Closed-form bounds for an acyclic C₁₄H₁₆ non-Kekulé diradical in the Hubbard model

The molecule is C₁₄H₁₆, with the SMILES [CH2]C=C(C=CC(=C)C=C)C([CH2])=CC=C. Its 14 carbons, numbered in that order, have one π orbital each, and the 13 bonds are 1–2–…–7, 8–9, 10–11, 12–13–14, 3–10, 6–8 and 10–12. The Hamiltonian is H = −t Σ hᵢⱼ + U Σ nᵢ↑nᵢ↓, where hᵢⱼ = Σσ (c†ᵢσ cⱼσ + h.c.) hops along a bond. Here t = 1 and U = 3, so energies are in units of t.

We bracket E₀, the lowest energy of this finite lattice model with 14 π electrons, from the bond graph and its spectrum. Working figures are rounded, while bounds come from interval arithmetic.

Bounds are rounded outwards (lower ones down, upper ones up), and working figures to the nearest. Gaps and percentages come from the printed bounds.

The graph is bipartite, with the eight atoms 1, 3, 5, 7, 8, 11, 12 and 14 on one sublattice and six on the other, so by Lieb's theorem the ground state has spin 1. Its adjacency matrix A has two zero eigenvalues, and the others are ±x, where y = x² solves y⁶ − 13y⁵ + 63y⁴ − 143y³ + 158y² − 80y + 14 = 0. So x = 2.185, 1.895, 1.509, 1 (twice) and 0.599. Dropping the repulsion gives E₀ ≥ −2Σx ≥ −16.376.

At half filling the repulsion equals 1.5Σ(nᵢ − 1)². Shared equally among each atom's bonds, it leaves 13 dimers, whose lowest states are singlets at w/2 − √(w²/4 + 4), with w the mean of 3/degree over the two ends.

degrees | bonds | w | energy ≥
1 and 2 | 3 | 9/4 | −1.1697
1 and 3 | 2 | 2 | −1.2361
2 and 2 | 2 | 3/2 | −1.3861
2 and 3 | 5 | 5/4 | −1.4704
3 and 3 | 1 | 1 | −1.5616

These add up to −17.6671, worse than dropping the repulsion. Give each atom all of its repulsion and half of each hop. Its d neighbours act as one orbital with hopping √d/2, so that star's lowest energy is 0.75 − √(0.5625 + d). With five of degree 1, six of degree 2 and three of degree 3, E₀ ≥ −5×0.5000 − 6×0.8508 − 3×1.1375 = −11.0173.

Langer and Mattis's bound splits H − 10.5 by spin, into two copies of Tσ + 0.75Σsᵢ(nᵢσ − ½), where Tσ is one spin's hopping and sᵢ = 2nᵢ,−σ − 1 = ±1 is conserved. With s the diagonal matrix of those signs, each is at least −½tr√(A² + 0.5625 − 0.75(As + sA)). Changing sign on one sublattice reverses only the last term, so by concavity it can be dropped:
E₀ ≥ 10.5 − tr√(A² + 0.5625) ≈ 10.5 − 2(2.310 + 2.038 + 1.685 + 2×1.250 + 0.960) − 2×0.75 = −9.986, and the certified bound is E₀ ≥ −9.986.

For upper bounds, let the two spins fill the negative levels of −A with opposite staggered potentials ±Δ. At Δ = 1, with ω = √(x² + Δ²), each eigenvalue ±x contributes −x²/ω to the hopping energy and Δ/ω to the total staggered moment.

x | eigenvalues | ω | x²/ω | Δ/ω
2.185 | 2 | 2.403 | 1.987 | 0.416
1.895 | 2 | 2.143 | 1.676 | 0.467
1.509 | 2 | 1.810 | 1.258 | 0.552
1.000 | 4 | 1.414 | 0.707 | 0.707
0.599 | 2 | 1.166 | 0.308 | 0.858
0.000 | 2 | 1.000 | 0.000 | 1.000

The hopping energy is −13.286, and the moment per atom is m = 0.6724. Each atom's double occupancy is (1 − mᵢ²)/4, and uneven moments only lower the total, so this spin-density wave's repulsion is at most 10.5(1 − m²) ≈ 5.753, and E₀ ≤ −7.533. A self-consistent unrestricted determinant reaches −7.626, with |n↑ − n↓| = 0.81 (7, 11), 0.78 (14), 0.77 (1, 9), 0.66 (12), 0.64 (5), 0.63 (4, 8), 0.62 (2), 0.60 (13), 0.54 (3), 0.52 (10) and 0.51 (6) on the atoms in brackets.

A product of singlets puts the two-electron ground state on 2–3, 4–5, 6–7, 8–9, 10–12 and 13–14 (1.5 − √6.25 = −1.0000 each), and leaves one electron on each of atoms 1 and 11. The other seven bonds average to zero, so E₀ ≤ −6.000.

With the unrestricted determinant, −9.986 ≤ E₀ ≤ −7.626, a gap of 31% of that state's binding energy from separate atoms. Redoing the closed-form constructions at other U gives:

U | E₀ ≥ | ≤ spin-density wave | ≤ product of singlets | gap to the best of these
0.5 | −14.958 | −14.669 | −10.593 | 2.0%
1 | −13.701 | −12.989 | −9.369 | 5.5%
2 | −11.614 | −9.869 | −7.416 | 18%
4 | −8.700 | −5.978 | −4.970 | 46%
8 | −5.565 | −3.178 | −2.832 | 75%
16 | −3.100 | −1.615 | −1.477 | 92%